Weighted cluster bounds for the extended Hubbard model on the martini lattice at n = 1

Spin-½ electrons move on an infinite two-dimensional lattice with sites A, B, C and D in each cell. Each cell's bonds, with the far end's cell offset in brackets, are of two types:
  α (spokes): A–B, C–A(1,0), D–A(0,1)
  β (triangles): B–C, B–D, C–D
Each site has three bonds.

  H = Σ_bonds [−t T_ij + V q_i q_j] + Σ_sites (U/2) q_i²,

with T_ij = Σ_σ (c†_iσ c_jσ + h.c.) and q_i = n_i − 1. Here t = 1, V = 0.5 and U = 6. There is n = 1 electron per site, and e is the ground-state energy per site. How well do clusters of 2 to 8 sites bound e from below?

Bounds are rounded outwards (lower ones down, upper ones up), and levels are rounded down unless marked “about”. Unless stated otherwise, gaps and percentages come from the printed numbers.

Single bonds. Sharing each site's terms equally among its bonds writes H as a sum of two-site operators h.
  α, 3 per cell (1 = A, 2 = B): h = −T_12 + 0.5 q_1 q_2 + (q_1² + q_2²). Its covalent and even ionic singlets form [[0, −2], [−2, 1.5]]. With N = 0 to 4 electrons the lowest levels are 2.5, 0, 0.75 − 0.25√73 ≥ −1.3861, 0 and 2.5.
  β, 3 per cell (1 = B, 2 = C): the same h as α.
The minima add, so e ≥ [3 × (−1.3861) + 3 × (−1.3861)]/4 ≥ −2.0792.

Upper bounds come from trial states. Uncorrelated sites, filled at random so as to minimize just the on-site terms, have energy 0. A Hartree–Fock state in a tripled cell (local spins up to 0.42, hardly any net spin) gives e ≤ −0.4533. Separate strips holding 17/18 of the bonds, in matrix-product states of bond dimension 120, give e ≤ −0.5055. A gap is the distance from a lower bound to −0.5055, relative to the energy 0.5055 gained over the uncorrelated sites.

Anderson's clusters. Averaging a ground state over the lattice's symmetries keeps its energy and gives equivalent terms equal means. The equivalent sites are B ~ C ~ D. So if a cluster operator h has the same total coefficient, for each type of term, as one cell of H − μ Σ q_i, then 4e = ⟨h⟩, which is at least the lowest level λ of h over all sectors of particle number and Sᶻ. Each bound has its own best μ, and a cluster's means refer to a mixture of the lowest states of h with the right density. The table gives the lower bound on e when each total is shared equally, and when the shares are optimized. Sites are named by position, so B10 is site B of cell (1,0).
row | sites | shape | bonds | largest sector | equal weights | optimized | gap | seconds
(a) | A00 B00 C00 | path | 1α 1β | 9 | −1.2935 | −1.1976 | 137% | <0.1
(b) | A00 B00 C00 D00 | triangle, one dangling site | 1α 3β | 36 | −1.2729 | −0.8913 | 76% | <0.1
(c) | A00 B00 C00 D00 A01 | triangle, two dangling sites | 2α 3β | 100 | −0.9866 | −0.8717 | 72% | 0.1
(d) | A00 B00 C00 D00 A01 A10 | triangle, three dangling sites | 3α 3β | 400 | −0.8592 | −0.8592 | 70% | 0.1
(e) | B00 C00 D00 A01 B01 C01 D01 | two triangles | 2α 6β | 1225 | −0.8657 | −0.7221 | 43% | 1
(f) | A00 B00 C00 D00 A01 B01 A10 | triangle, four dangling sites | 4α 3β | 1225 | −0.8055 | −0.7077 | 40% | 2
(g) | B01 C01 D01 B10 C10 D10 A11 B11 | two triangles, one dangling site | 3α 6β | 4900 | −0.7183 | −0.6298 | 25% | 5
(h) | A01 B01 C01 D01 A02 D10 A11 B11 | triangle, five dangling sites | 5α 3β | 4900 | −0.7907 | −0.6253 | 24% | 5
With equal weights (e) loses to some smaller cluster. Optimized, (f) with 7 sites beats every equal-weight row. At equal size, optimized (f) beats (e) and (h) beats (g) despite having fewer bonds.

Number the sites as listed, from 1. Row (a) has bonds α 12, β 23. Its optimized weights, at μ = 0, round to
  h = −3 T_12 − 3 T_23 + 3 q_1² + 9.54 q_2² − 0.54 q_3² + 1.5 q_1 q_2 + 1.5 q_2 q_3.
With 0, 1, 2, … electrons the lowest levels are about 15.00, 0.85, −4.49, −4.790, −4.49, 0.85, 15.00. The proved minimum gives e ≥ −4.7901/4 ≥ −1.1976.

Row (b) has bonds α 12, β 23 24 34. Its optimized weights, at μ = −0.08, round to
  h = −3 T_12 − 2.84(T_23 + T_24)/2 − 0.16 T_34 + 3 q_1² + 8.83 q_2² + 0.17(q_3² + q_4²)/2 + 1.5 q_1 q_2 + 1.66(q_2 q_3 + q_2 q_4)/2 − 0.16 q_3 q_4 + 0.08 q_1 + 0.41 q_2 − 0.17(q_3 + q_4)/2.
The levels are about 14.68, 1.71, −3.27, −3.570, −3.571, −3.538, −3.559, 1.63, 15.32. The proved minimum gives e ≥ −3.5706/4 ≥ −0.8927. A separate certificate, not shown, has less rounded coefficients, and its own minimum over all particle numbers gives −0.8913.

Row (c) has bonds α 12 45, β 23 24 34. Its optimized weights, at μ = −0.1, round to
  h = −3(T_12 + T_45)/2 − 1.48(T_23 + T_34)/2 − 1.52 T_24 + 3(q_1² + q_5²)/2 + 9.04(q_2² + q_4²)/2 − 0.04 q_3² + 1.5(q_1 q_2 + q_4 q_5)/2 + 0.64(q_2 q_3 + q_3 q_4)/2 + 0.86 q_2 q_4 + 0.1(q_1 + q_5)/2 + 0.33(q_2 + q_4)/2 − 0.03 q_3.
The levels are about 14.60, 6.28, 0.45, −1.77, −3.486, −3.487, −3.487, −1.47, 0.89, 6.90, 15.40. The proved minimum gives e ≥ −3.4868/4 = −0.8717.

Row (h) has bonds α 12 37 45 67 78, β 23 24 34. In its certificate, at μ = 0.36, h is the sum over rows of the coefficient times the average of the operators.
operators | equal share | mean at equal shares (uncertified) | optimized coefficient, rounded
T_ij on α bonds, total −3:
  T_12, T_45 | 2/5 | 1.13 | −0.37
  T_37 | 1/5 | 0.66 | −1.32
  T_67, T_78 | 2/5 | 0.93 | −1.31
T_ij on β bonds, total −3:
  T_23, T_34 | 2/3 | 0.89 | −2.11
  T_24 | 1/3 | 0.60 | −0.89
q_i² on A, total 3:
  q_1², q_5² | 2/3 | 0.15 | 0.16
  q_7² | 1/3 | 0.24 | 2.84
q_i² on B, C and D, total 9:
  q_2², q_4² | 2/5 | 0.27 | 4.27
  q_3² | 1/5 | 0.26 | 4.38
  q_6², q_8² | 2/5 | 0.10 | 0.35
q_i q_j on α bonds, total 1.5:
  q_1 q_2, q_4 q_5 | 2/5 | −0.10 | 1.25
  q_3 q_7 | 1/5 | −0.05 | 0.56
  q_6 q_7, q_7 q_8 | 2/5 | −0.08 | −0.31
q_i q_j on β bonds, total 1.5:
  q_2 q_3, q_3 q_4 | 2/3 | −0.09 | 1.69
  q_2 q_4 | 1/3 | −0.06 | −0.19
q_i on A, total −0.36:
  q_1, q_5 | 2/3 | 0.02 | −0.02
  q_7 | 1/3 | −0.03 | −0.34
q_i on B, C and D, total −1.08:
  q_2, q_4 | 2/5 | 0.004 | −0.63
  q_3 | 1/5 | −0.04 | −0.25
  q_6, q_8 | 2/5 | 0.01 | −0.2
The levels are about 16.44, 8.49, 3.51, 0.43, −1.54, −2.02, −2.26, −2.38, −2.501, −2.503, −2.503, −2.30, −2.03, −0.26, 2.84, 6.34, 13.56. The proved minimum gives e ≥ −2.5035/4 ≥ −0.6259. A separate certificate with less rounded coefficients gives −0.6253. Equal weights let ⟨T_12⟩ exceed ⟨T_37⟩ by 0.47, and the optimum brings both to about 0.88.

Reweighting (h) gains 0.1654, or 58% of its gap at equal weights. By the unrounded bounds of separate runs, reweighting only q_i² gives 62% of that gain, only T_ij gives 10%, only q_i q_j gives 4% and only q_i gives 1%. Reweighting all but q_i² gives 15%, all but T_ij gives 83%, all but q_i q_j gives 99% and all but q_i gives 98%.

The gap 0.1198 of (h) splits among the terms of H by the difference of their uncertified means:
term | coefficient per site | mean in the bound | in the best trial state | part of the gap
T_ij on α bonds | −0.75 | 0.8838 | 0.6447 | 0.179
T_ij on β bonds | −0.75 | 0.6783 | 0.5747 | 0.078
q_i² on A | 0.75 | 0.2232 | 0.1563 | −0.050
q_i² on B, C and D | 2.25 | 0.1884 | 0.1444 | −0.099
q_i q_j on α bonds | 0.375 | −0.0685 | −0.0455 | 0.009
q_i q_j on β bonds | 0.375 | −0.0513 | −0.0424 | 0.003

Result: −0.6253 ≤ e ≤ −0.5055, a gap of 24%. The lower bound comes from the separate certificate for row (h). The best mean-field energy found, −0.4533, is too high by 0.0522 to 0.1720.